Torsional levels of 2-hydroxythiazole

Let φ be the S–C–O–H dihedral angle of 2-hydroxythiazole (SMILES Oc1nccs1). In cm⁻¹, on 2π-periodic functions,

H = −F d²/dφ² + V, F = 21.1, V = 1412 + 716 cos φ − 629 cos 2φ + 67 cos 3φ.

V was fitted to MP2/def2-TZVP energies along a relaxed scan (rms error 6 cm⁻¹), and F to the inverse reduced moment of inertia; the rounded numbers define H. Let E₀ < E₁ < … be the levels whose states are even in φ. Bound the ground level E₀ and the spacings above it, and find what they prove about the shape of 2-hydroxythiazole. All claims are about this model, not about experiment.

Bounds, including derived ones, the tabulated min U and any figure marked "at least", are rounded outwards (lower ones down, upper ones up). Percentages come from the printed numbers.

Between 0° and 180°, V peaks at 77° (2096.3). The well at 0° has V = 1566.00 and V″ = 1197.0, so its harmonic quantum is √(2·21.1·1197.0) = 224.75 and its harmonic ground level 1678.38. The well at 180° has V = 0.00 and V″ = 3835.0, so its harmonic quantum is √(2·21.1·3835.0) = 402.29 and its harmonic ground level 201.15.

For any S(φ), Barta's inequality with exp S gives E₀ ≥ min U, where U = V − 21.1(S″ + S′²). A cosine series S makes U a polynomial in cos φ, whose minimum is checked by Sturm's theorem.

S = −9.196 cos φ gives U ≈ 519.82 + 521.96 cos φ + 263.18 cos 2φ + 67.00 cos 3φ, with the minima 194.22 at 119° and 194.04 at 180°.

S = −8.98882 cos φ + 0.06863 cos 2φ gives a U with the minima 195.4564 at 157° and 195.4565 at 180°.

S = −9.257004 cos φ − 0.039111 cos 2φ − 0.0181863 cos 3φ gives a U with the minima 195.47504 at 149° and 195.47499 at 170°.

cosines in S | best min U found | distance to the upper bound 195.476232, relative to the zero-point energy 195 | time
1 | 194.0 | 0.76% | 90 ms
2 | 195.456 | 0.010% | 100 ms
3 | 195.4749 | 0.00068% | 200 ms
4 | 195.476141 | 4.7×10⁻⁵% | 200 ms

Excited levels need another argument. Keep cos mφ for m ≤ M. Within the omitted waves H ≥ 21.1m², and only the first 3 of them couple back, so a finite matrix bounds every level from below. That floor passes E₃ only from m ≈ √(1673/21.1) = 8.9. The upper ends are Ritz values, and the results after this table use M = 20. Rows that would repeat the one above are left out.

M | E₀ | E₃ | time
8 | [195.30, 195.70] | [1673.385, 1673.402] | 7 ms
12 | [195.47619, 195.47634] | [1673.395923, 1673.395939] | 10 ms
16 | [195.476231, 195.476232] | [1673.395929, 1673.395930] | 10 ms

In this table Barta's bound with 4 cosines is passed at M = 12. The lowest harmonic level, 201.15, is too high by at least 5.6.

With E₁ in [928.7153, 928.7154], the spacing E₁ − E₀ is 733.23 to 733.24. The same truncation works in the other sector, where the bounds are subtracted before rounding. Among sin mφ, the lowest level is 379.03 to 379.04 above E₀. E₀ is about 1900.8 below the lowest peak, at 77°.

Which levels belong to the well at 0°? A Ritz vector's residual, over the certified distance to the neighbouring levels, bounds the error in any probability (Davis–Kahan), here by 3×10⁻⁵. The weights from 0° to 77°, with its symmetric images, are:

level | energy | weight
E₀ | [195.476231, 195.476232] | ≤ 0.001
E₁ | [928.7153, 928.7154] | ≤ 0.001
E₂ | [1551.9633, 1551.9634] | ≤ 0.001
E₃ | [1673.395929, 1673.395930] | ≥ 0.999

So E₃ is the first of these levels to lie mostly in that range, and it is below the well's rim, 2096.3. That conformer of 2-hydroxythiazole is 1477.9 to 1478.0 cm⁻¹ above the ground level. Against the well at 180°, the minima alone would say 1566.00, and the harmonic levels 1477.23.

Gaps and ratios use the printed bounds unless stated. Intermediate decimals and uncertified values are each rounded from full precision, but the harmonic levels and the differences between wells use the printed ones.